Weighted Anderson clusters for the spin-1 Heisenberg double comb

Each cell n ∈ ℤ has spins aₙ, bₙ and cₙ of length 1 (ħ = 1), and

H = Σₙ [bₙ·bₙ₊₁ + 0.75 (aₙ·bₙ + bₙ·cₙ)].

Bound the ground-state energy per cell, e, by sharing each coupling among its copies in a finite cluster, equally and then optimally.

Gaps and percentage ranges come from the printed, rounded bounds, and the ranges are rounded outwards (lower ends down, upper ends up).

If the translates of K add up to H, then e is at least K's lowest level. All bounds are verified and rounded outwards. On the consecutive sites b₁, c₁, a₂, b₂ (written b₁…b₂), equal shares give

K = b₁·b₂ + (3/4) (a₂·b₂ + b₁·c₁).

For total spin 0, with b₁ + c₁ of length 0, 1 or 2, the matrix is [[−3, 2√3/3, 0], [2√3/3, −2, √15/6], [0, √15/6, 0]]. The sectors of K begin at −3.7924 for total spin 0 (3 multiplets), −3.457 for 1 (6), −2.495 for 2 (6), −0.5 for 3 (3) and 2.5 for 4 (1). The lowest is a root of 4λ³ + 20λ² + 17λ − 5. So e ≥ −3.793.

On a₁…b₂, equal shares give

K = b₁·b₂ + (3/8) (a₁·b₁ + a₂·b₂) + (3/4) b₁·c₁.

The lowest sectors of K begin at −2.992 for total spin 0 (6 multiplets), −3.4375 for 1 (15), −3.200 for 2 (15) and −2.665 for 3 (10). So e ≥ −3.438.

The lowest multiplet has ⟨a₁·b₁⟩ = −1.03 and ⟨a₂·b₂⟩ = −1.50. To first order, moving part of a positive coupling to a copy with a higher mean raises the level. Optimizing and rounding gives

K = b₁·b₂ + 0.75 a₁·b₁ + 0.75 b₁·c₁.

The lowest sectors of K begin at −2.640 for total spin 0, −3.349 for 1, −3.349 for 2 and −3.349 for 3. The lowest is a root of 32λ³ + 112λ² − 2λ − 61. So e ≥ −3.349. These shares leave a₂ out altogether.

Matrix-product states of bond dimension χ give e ≤ −2.969 (χ = 2), −3.015 (χ = 4), −3.034 (χ = 8), −3.040 (χ = 16), −3.041 (χ = 32) and −3.042 (χ = 48). For 8 of the 13 clusters tried, picked by their results, the table has the lower bound with equal shares, that level's total spin, and the bound with optimized shares. A gap is the distance to −3.042 as a fraction of |e| ≈ 3.042.

cluster | spins | states | equal shares | total spin | gap | optimized | gap | time
b₁…b₂ | 4 | 81 | −3.793 | 0 | 25% | −3.793 | 25% | 0.01 s
a₁…b₂ | 5 | 243 | −3.438 | 1 | 13% | −3.349 | 10% | 0.03 s
a₁…c₂ | 6 | 729 | −3.349 | 0 | 10% | −3.349 | 10% | 0.01 s
a₁…a₃ | 7 | 2187 | −3.349 | 1 | 10% | −3.349 | 10% | 0.02 s
b₁…b₃ | 7 | 2187 | −3.335 | 1 | 9.6% | −3.149 | 3.5% | 0.1 s
c₁…c₃ | 7 | 2187 | −3.349 | 1 | 10% | −3.349 | 10% | 0.02 s
a₁…b₃ | 8 | 6561 | −3.255 | 0 | 7.0% | −3.147 | 3.5% | 0.3 s
a₁…c₃ | 9 | 19683 | −3.175 | 1 | 4.4% | −3.131 | 2.9% | 0.6 s

So −3.131 ≤ e ≤ −3.042. The lower bound comes from the row a₁…c₃, whose shares are listed below. Optimized, b₁…b₃ already beats the −3.175 of nine spins with equal shares. The cluster a₁…a₃, which cuts b₀·b₁ on the left and b₂·b₃, a₃·b₃ on the right, leaves an optimized gap of 0.307, which is 2.9 times the 0.107 of b₁…b₃, which cuts b₀·b₁, a₁·b₁ on the left and b₃·b₄, b₃·c₃ on the right. On b₁…b₃ optimizing gains 0.186. With the rest kept equal, reweighting bₙ·bₙ₊₁ alone recovers under 0.1% of the unrounded gain; aₙ·bₙ and bₙ·cₙ alone, over 99.9%.

On a₁…c₃, the rounded shares below, listed from left to right, prove e ≥ −3.131. At the optimum, some state of the lowest level gives all copies of a term one mean. The means are uncertified.

term | copies' means at equal shares | new shares | common mean at the optimum | trial state
bₙ·bₙ₊₁ | −1.23, −1.23 | 0.5, 0.5 | −1.169 | −1.069
aₙ·bₙ | −1.34, −1.21, −1.34 | 0.08, 0.59, 0.08 | −1.308 | −1.316
bₙ·cₙ | −1.34, −1.21, −1.34 | 0.08, 0.59, 0.08 | −1.308 | −1.316

The classical energy is −2.5, so fluctuations deepen it by 21.6 to 25.3%. Linear spin-wave theory gives −3.0174, above [−3.131, −3.042].

With coupling J on aₙ·bₙ and bₙ·cₙ, the cluster a₁…b₂ has these rounded best shares. The upper bounds use χ ≤ 16.

J | equal-share bound | shares of aₙ·bₙ | e ≥ | e ≤
0.375 | −2.502 | 0.375, 0 | −2.470 | −2.103
1.125 | −4.493 | 1.125, 0 | −4.337 | −4.056
1.5 | −5.607 | 1.5, 0 | −5.374 | −5.112
2.25 | −7.930 | 2.25, 0 | −7.518 | −7.282